Six-state clock model on the simple cubic lattice, with J₁, J₂ and J₃

The infinite simple cubic lattice consists of the integer points (x, y, z), with metric R² = x² + y² + z². Each site has an angle φ that is a multiple of 60°, and H = Σ 2J cos(φᵢ − φⱼ), counting each pair once, with couplings labelled by symmetry class.

class | R² | example | pairs per site
1 | 1 | (0,0,0) to (1,0,0) | 3
2 | 2 | (0,0,0) to (1,1,0) | 6
3 | 3 | (0,0,0) to (1,1,1) | 4

Bound the ground-state energy per site, E₀, for (J₁, J₂, J₃) = (−5, −3, 4), (1, 1, 1), (−3, 1, −1) and (4, −1, −3).

With spatial averages C = ⟨2cos(φᵢ − φⱼ)⟩, the energy per site is E = 3J₁C₁ + 6J₂C₂ + 4J₃C₃. An inequality that holds in every state of a small cluster can be averaged over all the cluster's symmetry images. That makes it a linear constraint on these moments in any configuration, periodic or not. Below, a, b, c, … are the values on a cluster's sites, in order, and brackets give the classes of their pairs. Each step adds a constraint that the last optimum violates, and minimizes E again. The steps were picked from a wider search, with the final certificate known.

For (−5, −3, 4), E = −15C₁ − 18C₂ + 16C₃. Term by term, E ≥ −98 at the moments (C₁, C₂, C₃) = (2, 2, −2).
On the right triangle a (0,0,0), b (1,1,0), c (0,0,1) [ac in class 1; ab in 2; bc in 3], with [ab] for 2cos(a − b), −2[ab] − [ac] + [bc] ≥ −4 in all 6³ states, so L₁ = 4 − C₁ − 2C₂ + C₃ ≥ 0. It was −4 at the last optimum; now linear programming gives E ≥ −62 at (2, 0, −2).
On the sites of L₁, −[ab] − [ac] + 2[bc] ≥ −4 in all 6³ states, so L₂ = 4 − C₁ − C₂ + 2C₃ ≥ 0. It was −2; now E ≥ −158/3 at (2, 2/3, −2/3).
On the sites of L₁, −[ab] − 2[ac] + [bc] ≥ −4 in all 6³ states, so L₃ = 4 − 2C₁ − C₂ + C₃ ≥ 0. It was −4/3; now E ≥ −49 at (1, 1, −1).
On the rectangle a (0,0,0), b (1,1,0), c (0,0,1), d (1,1,1) [ac, bd in 1; ab, cd in 2; ad, bc in 3], −[ab] − [ac] + [ad] + [bc] − [bd] − [cd] ≥ −4 in all 6⁴ states, so L₄ = 2 − C₁ − C₂ + C₃ ≥ 0. It was −1; now E ≥ −38 at (−2, 2, −2).
The certificate is E + 38 = 15L₄ + 3(2 − C₂) + (2 + C₃), in which no term is negative. From above, a search of periodic cells suggests φ = 240° where x + y + z ≡ 0 mod 2; otherwise φ = 60° (2-site cell). Per cell 2cos(φᵢ − φⱼ) sums to −12 over 6, 24 over 12 and −16 over 8 pairs, which matches the optimum, so E₀ = −38.
Relative to the ordering energy (a uniformly random configuration’s energy minus this one’s), 38, the gap went 158%, 63%, 39%, 29%, 0, and dropping one constraint reopens it to 29% (L₄). For general couplings the multipliers are −3J₁ on L₄, 3J₁ − 6J₂ on (2 − C₂) and 3J₁ + 4J₃ on (2 + C₃). Varying J₃ alone, the proof holds for J₃ ≥ 15/4. Below 15/4 the structure is beaten by φ = 0° everywhere, with moments (2, 2, 2).

For (1, 1, 1), E = 3C₁ + 6C₂ + 4C₃. With L₁ to L₄, E ≥ −26 at (−2, −2, −2).
On the sites of L₁, [ab] + [ac] + 2[bc] ≥ −4 in all 6³ states, so L₅ = 4 + C₁ + C₂ + 2C₃ ≥ 0. It was −4; now E ≥ −18 at (−2, −2, 0).
On (1,0,0), (0,1,0), (0,0,1) [all pairs in class 2], [ab] + [ac] + [bc] ≥ −3 in all 6³ states, so L₆ = 1 + C₂ ≥ 0. It was −1; now E ≥ −14 at (−2, −1, −1/2).
On (0,0,0), (1,0,0), (0,1,0) [ab, ac in 1; bc in 2], 3[ab] + 3[ac] + 2[bc] ≥ −8 in all 6³ states, so L₇ = 4 + 3C₁ + C₂ ≥ 0. It was −3; now E ≥ −13 at (−1, −1, −1).
On the sites of L₄, [ab] + [ac] + [ad] + [bc] + [bd] + [cd] ≥ −4 in all 6⁴ states, so L₈ = 2 + C₁ + C₂ + C₃ ≥ 0. It was −1; now E ≥ −11 at (1, −1, −2).
On the regular tetrahedron a (0,0,0), b (1,1,0), c (1,0,1), d (0,1,1) [all pairs in class 2], [ab] + [ac] + [ad] + [bc] + [bd] + [cd] ≥ −4 in all 6⁴ states, so L₉ = 2 + 3C₂ ≥ 0. It was −1; now E ≥ −10 at (2/3, −2/3, −2).
The certificate is E + 10 = 3L₈ + L₉ + (2 + C₃). Take φ = 300° where z ≡ 0 mod 2; otherwise φ = 120° (2-site cell). Per cell 2cos(φᵢ − φⱼ) sums to 4 over 6, −8 over 12 and −16 over 8 pairs, which matches the optimum, so E₀ = −10.
Relative to the ordering energy, 10, the gap went 160%, 80%, 40%, 30%, 10%, 0, and dropping one constraint reopens it to 18% (L₈) or 10% (L₉). The simpler choice of φ = 0° everywhere has moments (2, 2, 2), so the certificate's nonzero terms are L₈ = 8, L₉ = 8 and 2 + C₃ = 4, and it lies 3·8 + 8 + 4 = 36 above the lower bound.

For (−3, 1, −1), E = −9C₁ + 6C₂ − 4C₃. With L₁ to L₉, E ≥ −30 at (2, −2/3, 2).
On the sites of L₇, −3[ab] − 3[ac] + 2[bc] ≥ −8 in all 6³ states, so L₁₀ = 4 − 3C₁ + C₂ ≥ 0. It was −8/3; now E ≥ −22 at (10/9, −2/3, 2).
On the sites of L₁, [ab] − [ac] − 2[bc] ≥ −4 in all 6³ states, so L₁₁ = 4 − C₁ + C₂ − 2C₃ ≥ 0. It was −16/9; now E ≥ −166/9 at (10/9, −2/3, 10/9).
On the sites of L₄, [ab] − [ac] − [ad] − [bc] − [bd] + [cd] ≥ −4 in all 6⁴ states, so L₁₂ = 2 − C₁ + C₂ − C₃ ≥ 0. It was −8/9; now E ≥ −134/9 at (10/9, −2/3, 2/9).
On the square a (0,0,0), b (1,0,0), c (0,1,0), d (1,1,0) [ab, ac, bd, cd in 1; ad, bc in 2], −[ab] − [ac] + [ad] + [bc] − [bd] − [cd] ≥ −4 in all 6⁴ states, so L₁₃ = 2 − 2C₁ + C₂ ≥ 0. It was −8/9; now E ≥ −14 at (2, 2, 2).
The certificate is E + 14 = 4L₁₂ + 2L₁₃ + (2 − C₁). Take φ = 0° everywhere. Per cell 2cos(φᵢ − φⱼ) sums to 6 over 3, 12 over 6 and 8 over 4 pairs, which matches the optimum, so E₀ = −14.
Relative to the ordering energy, 14, the gap went 114%, 57%, 32%, 6.3%, 0, and dropping one constraint reopens it to 9.5% (L₁₂) or 6.3% (L₁₃). For general couplings the multipliers are −4J₃ on L₁₂, 6J₂ + 4J₃ on L₁₃ and −3J₁ − 12J₂ − 4J₃ on (2 − C₁). Varying J₂ alone, the proof holds for 2/3 ≤ J₂ ≤ 13/12.

For (4, −1, −3), E = 12C₁ − 6C₂ − 12C₃. With L₁ to L₁₃, E ≥ −60 at (−2, 2, 2).
On the sites of L₁, −[ab] + [ac] − 2[bc] ≥ −4 in all 6³ states, so L₁₄ = 4 + C₁ − C₂ − 2C₃ ≥ 0. It was −4; now E ≥ −36 at (−2, 2, 0).
On the sites of L₁, −[ab] + 2[ac] − [bc] ≥ −4 in all 6³ states, so L₁₅ = 4 + 2C₁ − C₂ − C₃ ≥ 0. It was −2; now E ≥ −32 at (−4/3, 0, 4/3).
On the sites of L₄, −[ab] + [ac] − [ad] − [bc] + [bd] − [cd] ≥ −4 in all 6⁴ states, so L₁₆ = 2 + C₁ − C₂ − C₃ ≥ 0. It was −2/3; now E ≥ −28 at (−10/9, −2/3, 14/9).
The certificate is E + 28 = 2L₉ + 12L₁₆. Take φ = 240° where y + z ≡ 0 mod 2; otherwise φ = 60° (2-site cell). Per cell 2cos(φᵢ − φⱼ) sums to −4 over 6, −8 over 12 and 16 over 8 pairs, and the moments are (−2/3, −2/3, 2), so E₀ = −28.
Relative to the ordering energy, 28, the gap went 114%, 29%, 14%, 0, and dropping one constraint reopens it to 7.1% (L₉) or 14% (L₁₆). The simpler choice of φ = 0° everywhere has moments (2, 2, 2), so the certificate's nonzero term is L₉ = 8, and it lies 2·8 = 16 above the lower bound.

The searches whose results were kept took 0.2 s.